Two atoms in a one-dimensional trap with a point barrier

Atoms A and B of masses 1 and 4 move on a continuous line, each in a harmonic trap with ħ = ω = 1, at whose centre sits a fixed point barrier C. Pairs repel by gδ(x − x′), with g(AB) = 10, g(AC) = 2 and g(BC) = 2. E is the third level of even parity.

Bounds are rounded outwards (lower ones down, upper ones up). Gaps come from the printed numbers.

In mass-scaled coordinates this is a plane oscillator, where a pair of reduced mass μ makes a δ line of strength γ = g√μ: 10√(4/5) = 8.9443 for AB, 2√1 = 2.0000 for AC and 2√4 = 4.0000 for BC. Each ordering fills a wedge of angle φ, with cos²φ = (4/5) × 1/1² = 4/5 (26.565°) for BAC, cos²φ = (4/5) × 4/4² = 1/5 (63.435°) for ABC and φ = 90° for ACB. Free levels are 1, 3, 3, 3, 5, 5, 5, 5, …, and hard cores on all three pairs give 3 + 180°/90.000° in ACB, so 3 ≤ E ≤ 5.

In the free states with (2, 0), (1, 1) and (0, 2) quanta along and across AB, √π V = 8.9443 × [[1, 0, 0], [0, 0, 0], [0, 0, 1/2]] + 2.0000 × [[33/50, 0.3960, 6/25], [0.3960, 12/25, −0.1131], [6/25, −0.1131, 9/25]] + 4.0000 × [[9/25, 0.1131, 6/25], [0.1131, 12/25, −0.3960], [6/25, −0.3960, 33/50]] ≈ [[11.704, 1.244, 1.440], [1.244, 2.880, −1.810], [1.440, −1.810, 7.832]], with eigenvalues 2.011, 8.180 and 12.225, so first order estimates 3 + 8.180/√π = 7.615, beyond even the hard-core value.

Weinstein weakens each line by letting it act on only n Hermite modes. With G their free resolvent, each negative eigenvalue of 1/γ + G(ε) is a level lifted above ε. Take ε = 3.45 and the mode exp(−x²/2), which leaves 2.95 for the motion across. On one line G = Γ(−1.225)/2Γ(−0.725) = −0.4788. Between lines √π G = Σⱼ C(2j, j) 4⁻ʲ cos²ʲφ/(2j + 1 − ε):
AB and AC: −1/2.45 − (2/5)/0.45 + (6/25)/1.55 + (4/25)/3.55 + (14/125)/5.55 + …, so the whole series gives G = −0.5916
AB and BC: −1/2.45 − (1/10)/0.45 + (3/200)/1.55 + (1/400)/3.55 + (7/16000)/5.55 + …, so G = −0.3497
AC and BC: −1/2.45, so G = −0.2303.
On AB, AC and BC, 1/γ + G = [[0.1118 − 0.4788, −0.5916, −0.3497], [−0.5916, 0.5000 − 0.4788, −0.2303], [−0.3497, −0.2303, 0.2500 − 0.4788]], with eigenvalues −1.02, −0.0075 and 0.450. Of four free levels under 3.45, two can stay, so E ≥ 3.45. At 3.5, [[−0.294, −0.533, −0.332], [−0.533, 0.094, −0.226], [−0.332, −0.226, −0.156]] lifts one of four, too few.

Rayleigh–Ritz with polynomials in each wedge's polar coordinates gives upper bounds. Gaps are relative to the shift from 3, about 1.51.
n | trial functions | lower | upper | gap | time
1 | hard cores | 3.45 | 5.00 | 103% | 70 ms
2 | 19 | 4.26 | 4.78 | 34% | 90 ms
4 | 61 | 4.5106 | 4.5124 | 0.12% | 0.12 s
8 | 127 | 4.51176 | 4.51199 | 0.015% | 0.20 s
16 | 271 | 4.511927 | 4.511985 | 0.0038% | 0.50 s
32 | 433 | 4.511967 | 4.511985 | 0.0012% | 1.7 s
So 4.511967 ≤ E ≤ 4.511985. Eight modes give 4.188 without AB (whose trial ⟨V⟩ is 0.040), 3.934 without AC (whose trial ⟨V⟩ is 0.265) and 3.973 without BC (whose trial ⟨V⟩ is 0.099).

The same methods enclose the other low levels of this symmetry.
level | free | bounds (lower at n = 8) | all cores hard
lowest | 1 | [2.6639, 2.6651] | 1 + 180°/90.000° ≈ 3.000 in ACB
second | 3 | [3.565618, 3.565703] | 1 + 180°/63.435° ≈ 3.838 in ABC
fourth | 3 | [4.5979, 4.6014] | 1 + 360°/90.000° ≈ 5.000 in ACB
fifth | 5 | [5.52477, 5.52506] | 3 + 180°/63.435° ≈ 5.838 in ABC
sixth | 5 | [6.051689, 6.051716] | 1 + 360°/63.435° ≈ 6.675 in ABC

Scaling all couplings:
g(AB), g(AC), g(BC) | lower at n = 16 | upper
1, 0.2, 0.2 | 3.407135 | 3.407155
5, 1, 1 | 4.186092 | 4.186150
20, 4, 4 | 4.736556 | 4.736644
100, 20, 20 | 4.94441 | 4.94462